A two-electron quantum dot, between two solvable couplings

Two electrons in ℝ² have H = ½(p₁² + p₂² + r₁² + r₂²) + V in oscillator units, with V = 1/r at distance r. In effective atomic units that is ω = 1. E is the lowest level with relative angular momentum 5 (a triplet) and an unexcited centre of mass.

Bounds are rounded outwards (lower ones down, upper ones up), and λ's fraction of the way between the solvable couplings is rounded down. Relative errors come from the printed numbers.

Write the state as f(r) times the free r⁵ exp(−r²/4). On f, H = 7 + K + V, and means ⟨…⟩ have the weight r¹¹ exp(−r²/2). Here Krᵏ = k rᵏ − k(k + 10) rᵏ⁻². With V = λ/r and ε = E − 7, f = Σcₖrᵏ needs k(k + 10)cₖ = λcₖ₋₁ + (k − 2 − ε)cₖ₋₂, with c₀ = 1.

At λ = 0, f = 1 has ε = 0.

To end at degree 1 the series needs ε = 1, and then c₁ = (1/11)λ and c₂ = −1/24 + (1/264)λ². The largest zero of c₂, λ² = 11, λ ≈ 3.31662, gives the nodeless ground state f ≈ 1 + 0.3015r.

ε(λ) is concave, being a minimum of linear functions, and λ = 1 lies at least 0.30151 of the way from 0 to 3.31662, so ε ≥ 0.30151 ≥ 0.3015. The two exact states, used as trial states, give the tangents 1 × 0.30843 ≤ 0.3085 and 1 − 2.31662 × 0.29489 ≤ 0.3169, whose slopes are their means of 1/r. The chord can be rescaled. Give the first problem 0.71 of the relative kinetic energy and 0.662 of the trap, and the second the rest. They use 3.31662(0.29³ × 0.338)^¼ ≈ 0.9994 of λ, so ε ≥ 6√(0.71 × 0.662) + 7√(0.29 × 0.338) − 6 ≥ 0.3050.

At λ = 1 itself, take ε = 0.09, the best from a scan, and stop at degree 1, working with exact coefficients and rounding only for display:
f ≈ 1 + (1/11)r
(K + V − 0.09)f ≈ 0.0009091 + 0.08273r.
Both are positive, so Barta gives ε ≥ 0.09.

⟨Krᵏ⟩ = 0 and ⟨r⟩ = μ = (693/256)√(π/2) ≈ 3.392761 give ⟨r²⟩ = 12. So Barta's unrounded f has ⟨f²⟩ ≈ 1.7160, mean 0.09 + 0.216843 and variance 0.00113. The second level is 2 at λ = 0, and it rises with λ, so Temple subtracts 0.00113/(2 − 0.306843).

Against the estimate ε ≈ 0.30628181 from 14 powers:
method | ε | relative error
chord | ≥ 0.3015 | 1.6%
rescaled chord | ≥ 0.3050 | 0.42%
series of degree 1 | ≥ 0.09 | 71%
Temple | ≥ 0.30617 | 0.037%
better tangent | ≤ 0.3085 | 0.72%
mean of Barta's f | ≤ 0.30685 | 0.19%
Hence 7.30617 ≤ E ≤ 7.30685.